A moment hierarchy for spins 1/2 on a polyhedron of 6 triangles and 12 pentagons

All 23 sites have spin s = 1/2. H = Σ J Sᵢ·Sⱼ over 39 bonds:
J = 1 on the path 1–2–…–23, 1–9, 1–10, 2–12, 3–7, 4–13, 5–13, 5–16, 6–18, 7–9, 8–19, 10–20, 11–22, 12–14, 15–22, 17–23, 18–23, 21–23
It has 8,388,608 states and 6 site symmetries. Enclose its ground-state energy E₀.

Bounds are rounded outwards (lower ones down, upper ones up). Gaps and percentages come from the printed bounds.

Luttinger–Tisza. As a matrix, J + diag(μ) ⪰ 0 for μ = 1.85 on {1,4,8,14,17,21}, 2.55 on {2,3,15,16,19,20}, 2.48 on {5,7,10,12,18,22}, 2.43 on {6,11} and 2.22 on {9,13,23}. Then H + ½Σ μSᵢ² is a sum of squares, and E₀ ≥ −½Σ μ s(s+1) = −½(6×1.85×0.75 + 6×2.55×0.75 + 6×2.48×0.75 + 2×2.43×0.75 + 3×2.22×0.75) ≥ −19.800. With s² instead, unentangled states have ⟨H⟩ ≥ −6.600.

Or split H into solvable pieces and their symmetry images, and add up the minima. S(A) sums the spins on the sites A:
  0.5 S₂·S(1,3,12) ≥ −0.5×(1/2)×(3/2 + 1) = −0.625 [6 images]
  S₆·S(5,7,18) ≥ −(1/2)×(3/2 + 1) = −1.25; likewise S₁₁·S(10,12,22)
  0.5 S(1,9,10)² ≥ 0.5×(1/2)×(3/2) = 0.375; likewise S(4,5,13)², S(7,8,9)², S(12,13,14)², S(17,18,23)² and S(21,22,23)²
  0.5 S₂·S(1,12) ≥ −0.5×(1/2)×(1 + 1) = −0.5; likewise S₃·S(4,7), S₁₅·S(14,22), S₁₆·S(5,17), S₁₉·S(8,18) and S₂₀·S(10,21)
Pairs in several pieces get their full J: 2×0.5 = 1 on 1–2, 2–3, 2–12 (and pairs equivalent by symmetry). Subtract the squares' s(s+1) terms, 9×0.75 = 6.75. So E₀ ≥ −6×0.625 − 2×1.25 + 6×0.375 − 6×0.5 − 6.75 = −13.75. Luttinger–Tisza's optimum would make S₆·S(5,7,18) ≈ −1.82, below its minimum.

Singlets on 1–10, 2–12, 3–7, 4–13, 5–16, 6–18, 8–19, 11–22, 14–15, 17–23, 20–21 give E₀ ≤ −11×0.75 = −8.25.

Matrix-product states of spin 1/2 keeping 10, 30, 100 and 300 multiplets (8 s) certify E₀ ≤ −10.572, −10.850, −10.953 and −10.960. From below, minimize ⟨H⟩ over moments that obey ⟨O†O⟩ ≥ 0 for O in a growing span of operators, and two commutator conditions that any ground state meets. Quadratics are Sᵢ·Sⱼ, Sᵢ×Sⱼ and the symmetric traceless tensors SᵢᵃSⱼᵇ. Gaps are relative to the best trial energy, −10.960:
  the identity and the 23 spins, which is Luttinger–Tisza with the best μ (48 moments, <0.1 s): E₀ ≥ −19.765, gap 80%
  + quadratics on the 39 bonds (396 moments, 0.1 s): E₀ ≥ −12.593, gap 15%
  + ⟨[H, Sᵢ·Sⱼ×Sₖ]⟩ = 0 on connected sites, where it needs no new moments (396 moments, 0.1 s): E₀ ≥ −12.493, gap 14%
  + ⟨[O†, [H, O]]⟩ ≥ 0 on bonds (406 moments, 0.2 s): E₀ ≥ −12.208, gap 11%
So −0.5308 ≤ E₀/23 ≤ −0.4765. Entanglement gains at least −6.6 + 10.96 = 4.36, and the enclosure's width, 1.248, is 29% of that.

The quadratics gain 7.172 in reaching −12.593. That bound barely changes without Sᵢ·Sⱼ, falls to −13.752 (16% of the gain lost) without Sᵢ×Sⱼ and barely changes without the tensors.

Uncertified mean ⟨Sᵢ·Sⱼ⟩ in the last relaxation (trial state in brackets), for 54 of the 253 pairs:
  distance 1: −0.469 (−0.570) on 6 pairs like 1–2, −0.314 (−0.236) on 6 pairs like 1–9, −0.168 (0.004) on 6 pairs like 1–10, −0.313 (−0.167) on 3 pairs like 2–3, −0.342 (−0.273) on 6 pairs like 2–12, −0.374 (−0.360) on 6 pairs like 5–6, −0.212 (−0.307) on 6 pairs like 5–13
  distance 2: 0.172 (0.101) on 6 pairs like 1–3
  distance 3: −0.150 (−0.095) on 3 pairs like 1–4
  distance 4: 0.100 (0.078) on 6 pairs like 1–5
The pieces' gap of 25% arises as the trial state's unrounded correlations give 0.5 S₂·S(1,3,12) ≈ −0.51 against −0.625, S₆·S(5,7,18) ≈ −1.08 against −1.25, 0.5 S(1,9,10)² ≈ 0.58 against 0.375 and 0.5 S₂·S(1,12) ≈ −0.42 against −0.5.

With ⟨H⟩ at most the trial energy, quadratics and commutators certify that in any ground state ⟨Sᵢ·Sⱼ⟩, averaged over the 6 pairs like 1–10, is in [−0.528, 0.202], which leaves its sign open. Likewise S(S+1) ≤ 24.1, so the total spin is at most 7/2.